The second electron miniband of a nonpolar GaN/AlGaN superlattice with five layers in 5.2 nm

At zero in-plane momentum, an electron's envelope u(z) has H = −(d/dz) p (d/dz) + V, with p = (38.1/m) meV nm² for a relative mass m. These model layers repeat without end:

layer | material | d (nm) | V (meV) | m
1 | Al0.5Ga0.5N | 0.8 | 850 | 0.26
2 | GaN | 1.2 | 0 | 0.2
3 | Al0.5Ga0.5N | 1 | 850 | 0.26
4 | GaN | 1.2 | 0 | 0.2
5 | Al0.1Ga0.9N | 1 | 160 | 0.21

Enclose miniband 2 for all Bloch vectors, in meV.

All bounds are rounded outwards (lower ones down, upper ones up). Widths, gaps and percentages come from the printed bounds.

A free (Neumann) cut lets u jump, so it can only lower the levels. A hard (Dirichlet) one forces u = 0, and can only raise them. Neither leaves any dependence on the Bloch vector. Cutting all five interfaces leaves boxes with levels V + p(jπ/d)², from j = 0 if free and j = 1 if hard. Here p ≈ 146.54, 190.5, 146.54, 190.5, 181.43 and pπ²/d² ≈ 2260, 1306, 1446, 1306, 1791. Rounded outwards, the free levels start 0, 0, 160 and the hard ones 1306, 1306, 1951.

Cutting through the middles of layers 1 and 3 leaves two wells.

between layers | lowest free levels ≥ | lowest hard levels ≤
1 and 3 | 278.5, 1017.4 | 449.9, 1811.6
3 and 1 | 203.1, 620.9 | 258.2, 883.3

Sorted, these put miniband 2 in [278.5, 449.9] and miniband 3 above 620.9, which proves a gap between them.

Each level is certified by a count. A layer's solution with end values u and w gives ⟨H − E⟩ = a(u² + w²) − 2buw, where q = √(|E − V|/p), a = pq cot qd and b = pq/sin qd (hyperbolic if E < V). Adding these forms gives an exact Schur complement, a cyclic matrix in which neighbouring interfaces couple by −b (the last by +b if u is antiperiodic). So the levels below E number Σ ⌊qd/π⌋, over layers with E > V, plus that matrix's negative pivots (Wittrick–Williams).

By Floquet theory the bottom of miniband 2 is the second antiperiodic level. At E = 338.9, with p and q unrounded in the later columns:

layer | E − V | q | qd | a | b
1 | −511.1 | 1.8676 | 1.494 | 302.710 | 129.375
2 | 338.9 | 1.3338 | 1.601 | −7.563 | 254.200
3 | −511.1 | 1.8676 | 1.868 | 287.055 | 86.631
4 | 338.9 | 1.3338 | 1.601 | −7.563 | 254.200
5 | 178.9 | 0.9930 | 0.993 | 117.467 | 215.072

From the interface before layer 1, the diagonal is 420.177, 295.147, 279.492, 279.492, 109.904 and the corner entry 215.072. These rounded entries have pivots 420, 255, 26.4, −4.8, 116, of the same signs as the exact ones, so the count is 0 + 1 = 1 and the bottom is above 338.9.

The top of miniband 2 is the second periodic level. At E = 369.7:

layer | E − V | q | qd | a | b
1 | −480.3 | 1.8104 | 1.448 | 296.30 | 131.95
2 | 369.7 | 1.3931 | 1.672 | −26.87 | 266.74
3 | −480.3 | 1.8104 | 1.810 | 279.89 | 89.18
4 | 369.7 | 1.3931 | 1.672 | −26.87 | 266.74
5 | 209.7 | 1.0751 | 1.075 | 105.47 | 221.74

From the interface before layer 1, the diagonal is 401.77, 269.43, 253.02, 253.02, 78.60 and the corner entry −221.74. These rounded entries have pivots 402, 226, −61.7, 382, −0.71, of the same signs as the exact ones, so the count is 0 + 2 = 2 and the top is below 369.7.

Bisecting on the same count gives the levels for each choice of cut:

cut at | bottom ≥ | top ≤ | excess over the last row's width | time
every interface | 0 | 1306 | 4158% | –
every barrier | 278.5 | 449.9 | 459% | 0.3 s
middle of layer 1 only | 308.1 | 406.2 | 220% | 76 ms on average
middle of layer 2 only | 338 | 701 | 1084% | –
middle of layer 3 only | 319.0 | 387.0 | 122% | –
middle of layer 4 only | 307 | 542 | 666% | –
middle of layer 5 only | 329.7 | 400.2 | 130% | –
no cut | 338.97 | 369.64 | – | 74 ms

The free cut in layer 1 loses about 31 at the bottom. Adding γu² just after it and subtracting γu² just before it changes nothing in the uncut crystal, but makes the bound 330.20 at γ = 110, 338.95 at γ = 220 and 272.04 at γ = 430 meV nm. These γ are chosen from the uncut crystal's edge state, as about half, once and twice its p(du/dz)/u ≈ 216 there.

With no cut, the bottom is also at most 338.98 and the top at least 369.63, so the width lies in [30.65, 30.67]. Miniband 1 ends in [228.76, 228.77], so the gap below lies in [110.20, 110.22]. Miniband 3 starts in [701.90, 701.91], so the gap above lies in [332.26, 332.28].